Three electrons on a ring with two barriers

Three electrons (ħ = m = 1) move in the continuum on a ring of circumference 16, with −8 ≤ x ≤ 8, in the potential v(x) = 2χ[−4.5, −3.5] + 0.5χ[3.5, 4.5], where χ is 1 on its interval and 0 elsewhere. They have the softened Coulomb repulsion w(r) = 2/√(r² + 0.25) along the chord r = (16/π)|sin(πΔx/16)|. E is the lowest doublet without flux. What does a flux Φ of half a quantum do?

Bounds, including those on w and one-electron levels, are rounded outwards (lower ones down, upper ones up). Gaps come from the printed numbers.

The lowest one-electron levels are:
Φ | orbital | free wavenumber | energy to first order in v | certified at least
0 | 1 | 0 | 0 + 0.156 | 0.052
0 | 2, 3 | ±(1/8)π | 0.077 + 0.156 ± 0.152 | 0.080, 0.220
0 | 4, 5 | ±(1/4)π | 0.308 + 0.156 ± 0.141 | 0.320, 0.518
½ | 1, 2 | ±(1/16)π | 0.019 + 0.156 ± 0.093 | 0.055, 0.074
½ | 3, 4 | ±(3/16)π | 0.173 + 0.156 ± 0.088 | 0.235, 0.297
Dropping w gives E ≥ 2 × 0.052 + 0.080 = 0.184, and w ≥ w(16/π) ≥ 0.390 for each of three pairs raises that to 1.354.

A preliminary trial state gives E ≤ 1.93. Bazley's inequality w ≥ P[P(w + c)⁻¹P]⁻¹P − c holds for any projection P and shift c > 0. If P keeps the orbital products with energy under the cutoff 1.93 + 3c, all others stay at or above 1.93, and a finite matrix gives the bound. Projected singly, the pairs in the orbitals (1,1,2), even or odd under exchange, would trade means for harmonic means:
pair | number | ⟨w⟩ | 1/⟨1/(w + 0.1)⟩ − 0.1
(1,1) even | 1 | 1.017 | 0.650
(1,2) odd | 1.5 | 1.021 − 0.570 ≈ 0.451 | 0.437
(1,2) even | 0.5 | 1.021 + 0.570 ≈ 1.591 | 1.096
First order is about 0.184 + 1.017 + 1.5 × 0.451 + 0.5 × 1.591 ≈ 2.673. The cutoff 2.23 keeps 163 doublets and gives 1.921. The best trial state's main configurations in the first eight orbitals have these uncertified weights.
orbitals | energy | in that matrix's lowest state | in the best trial state
(1,1,2) | 2 × 0.052 + 0.080 = 0.184 | 0.4117 | 0.4122
(2,3,3) | 0.080 + 2 × 0.220 = 0.520 | 0.1619 | 0.1615
(1,3,4) | 0.052 + 0.220 + 0.320 = 0.592 | 0.0965 | 0.0966
(1,2,5) | 0.052 + 0.080 + 0.518 = 0.650 | 0.0899 | 0.0899
(1,1,4) | 2 × 0.052 + 0.320 = 0.424 | 0.0724 | 0.0718
(1,2,3) | 0.052 + 0.080 + 0.220 = 0.352 | 0.0709 | 0.0705
(2,4,4) | 0.080 + 2 × 0.320 = 0.720 | 0.0236 | 0.0238
all others | – | 0.0731 | 0.0737

Rayleigh–Ritz gives upper bounds, and gaps are relative to w's effect, 1.74.
c | cutoff | states | lower | upper | gap | time
0.1 | 2.23 | 163 | 1.92115 | 1.92176 | 0.035% | 40 ms
0.7 | 4.03 | 441 | 1.92143 | 1.92156 | 0.0075% | 0.12 s
2 | 7.93 | 1318 | 1.921483 | 1.921531 | 0.0028% | 1.1 s
So 1.921483 ≤ E ≤ 1.921531. The trial state has ⟨Σw⟩ ≈ 1.51 and largest natural occupations 1.287, 0.944, 0.565, 0.139.

The same method encloses the other states.
state | bound without w | main orbitals and weight | lower | upper | minus E
lowest quartet at Φ = 0 | 0.352 | (1,2,3), 89% | 1.916269 | 1.916321 | [−0.005262, −0.005162]
lowest doublet at Φ = ½ | 0.184 | (1,1,2), 39% | 1.915894 | 1.915951 | [−0.005637, −0.005532]
lowest quartet at Φ = ½ | 0.364 | (1,2,3), 88% | 1.928360 | 1.928406 | [0.006829, 0.006923]
The flux lowers the ground state by between 0.000318 and 0.000427. The ground state is a quartet at Φ = 0 and a doublet at Φ = ½.

Other repulsions give:
w | ground state at Φ = 0 | at Φ = ½ | shift
0.2/√(r² + 0.25) | doublet [0.41761, 0.41794] | doublet [0.41857, 0.41890] | [0.00063, 0.00129]
0.5/√(r² + 0.25) | doublet [0.71654, 0.71701] | doublet [0.71552, 0.71600] | [−0.00149, −0.00054]
1/√(r² + 0.25) | doublet [1.14424, 1.14472] | doublet [1.14015, 1.14065] | [−0.00457, −0.00359]
3/√(r² + 0.25) | quartet [2.66093, 2.66100] | doublet [2.66261, 2.66269] | [0.00161, 0.00176]